12 bosons with linear forces in 3D

In the 3D continuum (ħ = 1), 12 bosons have H = Σ pᵢ²/2 + Σ rᵢⱼ, with 66 pairs. Bound the lowest energy E at zero total momentum.

Final and intermediate bounds are rounded outwards (lower ones down, upper ones up), with their coefficients rounded in the safe direction. Gaps come from the printed numbers.

1. Hall and Post's identity. At zero total momentum Σ pᵢ² = Σ (pᵢ − pⱼ)²/12, so H is 1/6 of a sum over pairs of h = −∇² + 6r.

2. A Coulomb envelope. Positive powers of r are convex in 1/r, so they lie above their tangents, and −∇² − g/r ≥ −g²/(2ℓ + 2)² at angular momentum ℓ.
Touching at r = 0.7, h ≥ −∇² + 8.4 − 2.94/r ≥ 8.4 − 2.94²/4 ≥ 6.239.
So E ≥ 11·6.239 ≥ 68.62.

3. Local energies. If φu > 0 and Q = r(h − ε)(φu)/φ ≥ 0, then h ≥ ε at that angular momentum, by Barta's inequality. The polynomial u is the series solution of Q = 0, cut off and rounded down.
ε = 6.8, φ = exp(−2r): Q = −ru″ − (2 − 4r)u′ + (4 − 10.8r + 6r²)u.
Then u = 1 + 2r gives Q ≥ 5.2r − 15.6r² + 12r³ ≥ 0, as 15.6² ≤ 4·5.2·12.
ε = 7.3, φ = exp(−3r): Q = −ru″ − (2 − 6r)u′ + (6 − 16.3r + 6r²)u.
Then u = 1 + 3r + 3.28r² gives Q ≥ 0.02r + 16.14r² − 35.47r³ + 19.68r⁴ ≥ 0, as 35.47² ≤ 4·16.14·19.68.
ε = 7.50, φ = exp(−3.4r): Q = −ru″ − (2 − 6.8r)u′ + (6.8 − 19.06r + 6r²)u.
Then u = 1 + 3.4r + 4.53r² + 2.80r³ gives Q ≥ 0.008r² + 10.21r³ − 26.19r⁴ + 16.8r⁵ ≥ 0, as 26.19² ≤ 4·10.21·16.8.
ε = 7.60, φ = exp(−4r): Q = −ru″ − (2 − 8r)u′ + (8 − 23.6r + 6r²)u.
Then u = 1 + 4r + 6.73r² + 6.09r³ + 3.00r⁴ gives Q ≥ 0.02r + 0.04r² + 0.052r³ + 16.65r⁴ − 34.26r⁵ + 18r⁶ ≥ 0, as 34.26² ≤ 4·16.65·18.
The first polynomial gives E ≥ 11·6.8 = 74.8, and the last E ≥ 11·7.60 = 83.6.

4. A trial state. With all 12 in exp(−r²/2), the relative motion has the oscillator energy 33/2, half of it kinetic, and Σ⟨rᵢⱼ⟩ = 66·2√(2/π) ≤ 105.33.

5. The upper bound. Stretching that state by t gives ⟨H⟩ ≤ 33/(4t²) + 105.33t. At t = 0.54, E ≤ 85.18.

Result: 83.6 ≤ E ≤ 85.18. Relative to the trial state's kinetic energy, (33/4)/0.54² ≈ 28.3, the gaps are 58.5% (Coulomb envelope), 36.7% (first polynomial) and 5.6% (last polynomial). The pair's numerical solution, which guided each ε, would give 84.92 (uncertified).